A lower bound worked in full for BeOH with O–H at 1.9 Å, (3e, 3o)

The model geometry is linear, with these bond lengths in Å: Be–O 1.40; O–H 0.95. From there O–H is set to 1.9 Å, the pieces moving rigidly. H is the Coulomb Hamiltonian of 3 electrons in the 3 natural orbitals of a ²A₁ CASSCF/cc-pVDZ solution, with 5 inner orbitals (3 a₁, 1 b₁, 1 b₂) kept full.

Orbitals (C2v labels; main atomic weights):
1 (a₁): σ(O–H); O 2p 58%, H 1s 38%
2 (a₁): σ on Be; Be 2s 75%, Be 2p 19%
3 (a₁): σ*(O–H); H 1s 57%, O 2p 37%

With E_pq = Σ_σ a†_pσ a_qσ, and leaving out the constant energy of the nuclei and inner orbitals, H = Σ h_pq E_pq + ½ Σ (pq|rs)(E_pq E_rs − δ_qr E_ps). The integrals below, rounded to whole millihartrees (mEh), define this finite model, whose lower bounds say nothing about the continuum. Those not related to them by permutation symmetry are zero.
h₁₁ = −1190, h₂₂ = −714, h₃₃ = −966, h₁₂ = −3, h₁₃ = 162, h₂₃ = −49
(11|11) = 508, (22|22) = 381, (33|33) = 518, (11|22) = 205, (11|33) = 500, (22|33) = 196
(12|12) = 11, (13|13) = 208, (23|23) = 21
(11|12) = 22, (11|13) = −80, (11|23) = 42, (12|13) = 30, (12|22) = −26, (12|23) = 14, (12|33) = 31, (13|22) = −40, (13|23) = 29, (13|33) = −33, (22|23) = −41, (23|33) = 52

Enclose its lowest doublet energy E by a trial state and a certificate short enough to check.

Energy bounds are rounded outwards (lower ones down, upper ones up), and floors on eigenvalues and the certificate's constant are rounded down. Gaps come from the printed energies.

The determinant Φ with occupations |210⟩ has E₀ = 2h₁₁ + h₂₂ + (11|11) + 2(11|22) − (12|12) = −2187. These orthogonal functions have its spin:
E₃₁²Φ/2, with coupling to Φ (13|13) = 208, lies −2h₁₁ + 2h₃₃ − (11|11) + (33|33) − 2(11|22) + 2(22|33) + (12|12) − (23|23) = 430 above it
E₃₁E₃₂Φ, with coupling to Φ (13|23) = 29, lies −h₁₁ − h₂₂ + 2h₃₃ − (11|11) + (33|33) − 2(11|22) + 2(11|33) + (12|12) − (13|13) = 375 above it
E₂₁E₃₁Φ, with coupling to Φ (12|13) = 30
On Φ and these, H − E₀ has the lower triangle [0; 208, 430; 29, −30, 375; 30, −38, −14, 545]. The coefficients 1, −0.41, −0.09, −0.07 give E ≤ −2187 − 106.5606/1.1811 ≤ −2277.22. Full CI, which is numerically exact, gives E ≤ −2279.889, so the correlation energy E₀ − E is 92.889 mEh.

On 3 electrons, H is a sum over pairs of K = (h + h′)/2 + v, where h and h′ act on the pair's two electrons and v is their repulsion. A doublet has on average 1.5 singlet and 1.5 triplet pairs. Each costs at least K's lowest eigenvalue for its spin (the D condition). The normalized pair 11 has 2×(−1190)/2 + 508 = −682.0, and 12 has (−1190 − 714)/2 + 205 ± 11. Here are K's blocks, as rounded lower triangles, each with a floor on its eigenvalues that was proved by exact elimination.
Singlet 11, 12, 13, 22, 23, 33: [−682.0; 29.0, −736.0; 1.4, 47.5, −370.0; 11.0, −38.9, 19.8, −333.0; 42.4, 55.0, 58.5, −92.6, −623.0; 208.0, 41.0, 67.9, 21.0, 38.9, −448.0] ≥ −809.2
Triplet 12, 13, 23: [−758.0; −12.5, −786.0; −27.0, 0.5, −665.0] ≥ −791.6
So E ≥ −1.5×809.2 − 1.5×791.6 = −2401.2, a gap of 131% of the correlation energy.

Holes give the Q condition. The full shell has the Fock elements F₁₁ = −1190 + 508 + 2×205 − 11 + 2×500 − 208 = 509, F₂₂ = −714 + 381 + 2×205 − 11 + 2×196 − 21 = 437, F₃₃ = −966 + 518 + 2×500 − 208 + 2×196 − 21 = 715, F₁₂ = 26, F₁₃ = −45 and F₂₃ = 16, and the energy tr(h + F) = −1209. Its 3 holes have −F for h and the same repulsion, and form 1.5 singlet and 1.5 triplet pairs.
Singlet 11, 12, 13, 22, 23, 33: [−1.0; 12.7, −257.0; −81.3, 64.0, 96.0; 11.0, −55.2, 19.8, −56.0; 42.4, −3.5, 47.0, −69.3, −359.0; 208.0, 41.0, −14.8, 21.0, 62.2, −197.0] ≥ −411.2
Triplet 12, 13, 23: [−279.0; 4.0, −320.0; 31.5, −11.0, −401.0] ≥ −410.2
So E ≥ −1209 − 1.5×411.2 − 1.5×410.2 = −2441.1, a gap of 174%.

Subtracting squares first does better. Let γ_pq = ⟨E_pq⟩ and Γ_pq,rs = Σ_στ ⟨a†_pσ a†_qτ a_sτ a_rσ⟩ = Γ_qp,sr = Γ_rs,pq in a real state, so that ⟨H⟩ = Σ h_pq γ_pq + ½ Σ (pr|qs) Γ_pq,rs. ‖B‖² is ⟨B†B⟩ summed over any spin components, and P†_pq = a†_p↑a†_q↓ + a†_q↑a†_p↓ (one term if p = q).
s₁ = ‖P†₁₃ − 0.44P†₁₁ − 0.18P†₃₃ + 0.14P†₁₂‖² = 2.2652 − 1.2132γ₁₁ − 0.0196γ₂₂ − 1.0324γ₃₃ + 0.1232γ₁₂ + 1.24γ₁₃ − 0.28γ₂₃ + 0.0968Γ₁₁,₁₁ + 0.0196Γ₁₂,₁₂ + 0.0196Γ₁₂,₂₁ + Γ₁₃,₁₃ + Γ₁₃,₃₁ + 0.0162Γ₃₃,₃₃ − 0.1232Γ₁₁,₁₂ − 0.88Γ₁₁,₁₃ + 0.0792Γ₁₁,₃₃ + 0.28Γ₁₂,₁₃ + 0.28Γ₁₂,₃₁ − 0.0504Γ₁₂,₃₃ − 0.36Γ₁₃,₃₃
s₂ = ‖P†₁₁ + 0.43P†₃₃ + 0.22P†₁₂ + 0.11P†₂₃‖² = 1.3059 − 1.0484γ₁₁ − 0.0605γ₂₂ − 0.197γ₃₃ − 0.44γ₁₂ − 0.0484γ₁₃ − 0.0946γ₂₃ + 0.5Γ₁₁,₁₁ + 0.0484Γ₁₂,₁₂ + 0.0484Γ₁₂,₂₁ + 0.0121Γ₂₃,₂₃ + 0.0121Γ₂₃,₃₂ + 0.09245Γ₃₃,₃₃ + 0.44Γ₁₁,₁₂ + 0.22Γ₁₁,₂₃ + 0.43Γ₁₁,₃₃ + 0.0484Γ₁₂,₂₃ + 0.0484Γ₁₂,₃₂ + 0.1892Γ₁₂,₃₃ + 0.0946Γ₂₃,₃₃
s₃ = ‖P†₁₁ + 0.52P†₁₃ + 0.44P†₃₃‖² = 1.7344 − 1.2704γ₁₁ − 0.464γ₃₃ − 1.4976γ₁₃ + 0.5Γ₁₁,₁₁ + 0.2704Γ₁₃,₁₃ + 0.2704Γ₁₃,₃₁ + 0.0968Γ₃₃,₃₃ + 1.04Γ₁₁,₁₃ + 0.44Γ₁₁,₃₃ + 0.4576Γ₁₃,₃₃
s₄ = ‖P†₁₂ + 0.37P†₂₃ − 0.22P†₁₁ − 0.11P†₃₃‖² = 2.3343 − 1.0484γ₁₁ − 1.1369γ₂₂ − 0.149γ₃₃ + 0.44γ₁₂ − 0.74γ₁₃ + 0.0814γ₂₃ + 0.0242Γ₁₁,₁₁ + Γ₁₂,₁₂ + Γ₁₂,₂₁ + 0.1369Γ₂₃,₂₃ + 0.1369Γ₂₃,₃₂ + 0.00605Γ₃₃,₃₃ − 0.44Γ₁₁,₁₂ − 0.1628Γ₁₁,₂₃ + 0.0242Γ₁₁,₃₃ + 0.74Γ₁₂,₂₃ + 0.74Γ₁₂,₃₂ − 0.22Γ₁₂,₃₃ − 0.0814Γ₂₃,₃₃

In ⟨H⟩ − 127.2s₁ − 153.4s₂ − 26.3s₃ − 4.3s₄, these coefficients change:
constant: −2.2652×127.2 − 1.3059×153.4 − 1.7344×26.3 − 2.3343×4.3 ≥ −544.12
γ₁₁: −1190 + 1.2132×127.2 + 1.0484×153.4 + 1.2704×26.3 + 1.0484×4.3 ≈ −836.94
γ₂₂: −714 + 0.0196×127.2 + 0.0605×153.4 + 1.1369×4.3 ≈ −697.34
γ₃₃: −966 + 1.0324×127.2 + 0.197×153.4 + 0.464×26.3 + 0.149×4.3 ≈ −791.62
γ₁₂: −6 − 0.1232×127.2 + 0.44×153.4 − 0.44×4.3 ≈ 43.93
γ₁₃: 324 − 1.24×127.2 + 0.0484×153.4 + 1.4976×26.3 + 0.74×4.3 ≈ 216.27
γ₂₃: −98 + 0.28×127.2 + 0.0946×153.4 − 0.0814×4.3 ≈ −48.22
Γ₁₁,₁₁: 254 − 0.0968×127.2 − 0.5×153.4 − 0.5×26.3 − 0.0242×4.3 ≈ 151.73
Γ₁₂,₁₂: 205 − 0.0196×127.2 − 0.0484×153.4 − 4.3 ≈ 190.78
Γ₁₂,₂₁: 11 − 0.0196×127.2 − 0.0484×153.4 − 4.3 ≈ −3.22
Γ₁₃,₁₃: 500 − 127.2 − 0.2704×26.3 ≈ 365.69
Γ₁₃,₃₁: 208 − 127.2 − 0.2704×26.3 ≈ 73.69
Γ₂₃,₂₃: 196 − 0.0121×153.4 − 0.1369×4.3 ≈ 193.56
Γ₂₃,₃₂: 21 − 0.0121×153.4 − 0.1369×4.3 ≈ 18.56
Γ₃₃,₃₃: 259 − 0.0162×127.2 − 0.09245×153.4 − 0.0968×26.3 − 0.00605×4.3 ≈ 240.19
Γ₁₁,₁₂: 44 + 0.1232×127.2 − 0.44×153.4 + 0.44×4.3 ≈ −5.93
Γ₁₁,₁₃: −160 + 0.88×127.2 − 1.04×26.3 ≈ −75.42
Γ₁₁,₂₃: 60 − 0.22×153.4 + 0.1628×4.3 ≈ 26.95
Γ₁₁,₃₃: 208 − 0.0792×127.2 − 0.43×153.4 − 0.44×26.3 − 0.0242×4.3 ≈ 120.29
Γ₁₂,₁₃: 84 − 0.28×127.2 ≈ 48.38
Γ₁₂,₂₃: 28 − 0.0484×153.4 − 0.74×4.3 ≈ 17.39
Γ₁₂,₃₁: 60 − 0.28×127.2 ≈ 24.38
Γ₁₂,₃₂: −80 − 0.0484×153.4 − 0.74×4.3 ≈ −90.61
Γ₁₂,₃₃: 58 + 0.0504×127.2 − 0.1892×153.4 + 0.22×4.3 ≈ 36.33
Γ₁₃,₃₃: −66 + 0.36×127.2 − 0.4576×26.3 ≈ −32.24
Γ₂₃,₃₃: 104 − 0.0946×153.4 + 0.0814×4.3 ≈ 89.84
Sharing each, unrounded, among its equal moments gives new integrals, and a new K.
Singlet 11, 12, 13, 22, 23, 33: [−533.47; 11.34, −579.57; 23.13, 24.33, −374.90; 11.00, −21.24, 19.80, −316.34; 19.06, 17.46, 70.98, −75.03, −532.37; 120.29, 25.69, 53.66, 21.00, 46.48, −311.24] ≥ −586.41
Triplet 12, 13, 23: [−573.14; −0.06, −522.28; −0.07, 12.98, −569.48] ≥ −573.15
So E ≥ −544.12 − 1.5×586.41 − 1.5×573.15 = −2283.46, a gap of 3.8%, and with the short trial state −2283.46 ≤ E ≤ −2277.22.

What each square buys, with the weights optimized afresh each time:
square | E ≥ with those up to it | E ≥ with all but it
s₁ | −2327.1 | −2359.6
s₂ | −2297.0 | −2323.9
s₃ | −2285.2 | −2290.8
s₄ | −2283.5 | −2285.2

A semidefinite program over all squares of aa, a†a† and a†a (DQG) certifies −2280.777 (a gap of 0.96%, in 0.01 s). Adding T1 and T2′, the sums of two squares of cubic operators whose three-electron terms cancel, gives −2279.890 (exact but for rounding).